Periodic minorants for the fluxonium potential 0.5φ² + 6 cos φ

A Josephson junction shunted by an inductor, at half a flux quantum, has H = 4n² + V in units of its charging energy, with V = 0.5φ² + 6 cos φ. Here n = −i d/dφ, and φ runs over the whole line. Bound the two lowest levels, E₀ and E₁.

Bounds, including those on π² and E₁ − E₀, are rounded outwards (lower ones down, upper ones up). Gaps come from the printed numbers.

Replacing the cosine by −6 leaves an oscillator of frequency √8, so E₀ ≥ −4.59 and E₁ ≥ −1.76. To do better, take a whole number M, put z = cos(φ/M), and keep the first J of the positive terms in φ² = M²[2(1 − z) + (1/3)(1 − z)² + (4/45)(1 − z)³ + …], for |φ| ≤ πM. Neumann cuts at ±πM only lower the levels, so in each parity the lesser of the inner level and the least V outside is a lower bound. With M = 2, V > 13.6 outside, as π² > 9.8, and J = 1 gives V ≥ 12z² − 4z − 2 inside. The inner problem's lowest even and odd states ψ have the sign of a factor G, so μₜ = ∫zᵗGψ dφ are moments of a positive measure (Handy and Bessis). Write (H − E)Gh(z) = GR, with primes for d/dz. Then ∫GRψ dφ = 0 is their recursion.
For E₀, with G = 1 and μ₀ = 1:
  R = (z² − 1)h″ + zh′ + (12z² − 4z − 2 − E)h
  12μₜ₊₂ − 4μₜ₊₁ + [(t² − 2) − E]μₜ − t(t − 1)μₜ₋₂ = 0
  μ₂ = (2 + E + 4μ₁)/12
  μ₃ = (2 + E + 7μ₁ + 3Eμ₁)/36
  μ₄ = (68 + 4E + 3E² + 4μ₁ + 24Eμ₁)/432
At E = 0.65,
  h = −z⁶ + 2z⁵ + 4.6z⁴ − 5.8z³ − 9.6z² + 4.55z + 7.16
  h′ = −6z⁵ + 10z⁴ + 18.4z³ − 17.4z² − 19.2z + 4.55
  h″ = −30z⁴ + 40z³ + 55.2z² − 34.8z − 19.2
  R = −12z⁸ + 28z⁷ + 13.85z⁶ − 43.3z⁵ − 0.59z⁴ + 16.17z³ − 0.44z² − 1.3475z + 0.226
R is positive for −1 < z < 1, with minimum 0.026 at z ≈ −0.475. As h > 0 too, the local energy E + R/h exceeds E, and E₀ > 0.65 (Barta).
For E₁, with G = sin(φ/4) and μ₀ = 1:
  R = (z² − 1)h″ + (2z + 1)h′ + (12z² − 4z − 1.75 − E)h
  12μₜ₊₂ − 4μₜ₊₁ + [0.25(4t² + 4t − 7) − E]μₜ + tμₜ₋₁ − t(t − 1)μₜ₋₂ = 0
  μ₂ = (7 + 4E + 16μ₁)/48
  μ₃ = (−5 + 4E + 13μ₁ + 12Eμ₁)/144
  μ₄ = (715 − 56E + 48E² − 1760μ₁ + 384Eμ₁)/6912
At E = 0.8,
  h = z⁶ + 400z⁵ + 230z⁴ − 1400z³ − 1050z² + 1560z + 1420
  h′ = 6z⁵ + 2000z⁴ + 920z³ − 4200z² − 2100z + 1560
  h″ = 30z⁴ + 8000z³ + 2760z² − 8400z − 2100
  R = 12z⁸ + 4796z⁷ + 1199.45z⁶ − 6734z⁵ − 1016.5z⁴ + 2610z³ + 217.5z² − 238z + 39
R is positive for −1 < z < 1, with minimum 7.3 at z ≈ −0.564. Also h > 0, so E₁ > 0.8.

The table has the best bounds found for other M and J too, each with an exactly checked h. Diagonalization guides the choice of M, E and the highest moment, and the times leave out the lower orders run first. The gap is from E₀'s lower bound to its best upper bound, which is given below, relative to E₁ − E₀ ≈ 0.199.

M | J | highest moment in either parity | E₀ ≥ | E₁ ≥ | gap | seconds
2 | 1 | 12 | 0.71 | 0.84 | 3.4 | 0.2
2 | 2 | 12 | 1.18 | 1.35 | 1.0 | 0.2
3 | 1 | 16 | 1.09 | 1.25 | 1.5 | 0.3
3 | 3 | 20 | 1.3727 | 1.570 | 0.045 | 0.4
4 | 4 | 32 | 1.38141 | 1.58027 | 0.0014 | 1
5 | 8 | 40 | 1.381689500 | 1.580590217 | 1.6×10⁻⁷ | 3

For M = 3 and J = 3 the potential is 23.6z³ + 2.7z² − 31.2z + 10.9. Moments up to z⁴, z⁸, z¹², z¹⁶ and z²⁰ give E₀ ≥ −1.7, 0.60, 1.360, 1.3726 and 1.3727.

From above, a Gaussian of variance v, and φ times it, have the energies
  1/v + 0.5v + 6 exp(−0.5v)
  3/v + 1.5v + 6(1 − v) exp(−0.5v)

oscillator states of each parity | v | E₀ ≤ | E₁ ≤
1 | 3 | 3.18 | 2.83
4 | 1 | 1.3878 | 1.58136
12 | 0.7 | 1.381689532 | 1.580590249
45 | 0.6 | 1.381689531 | 1.580590249

So the best bounds put the transition energy E₁ − E₀ in [0.198900686, 0.198900749].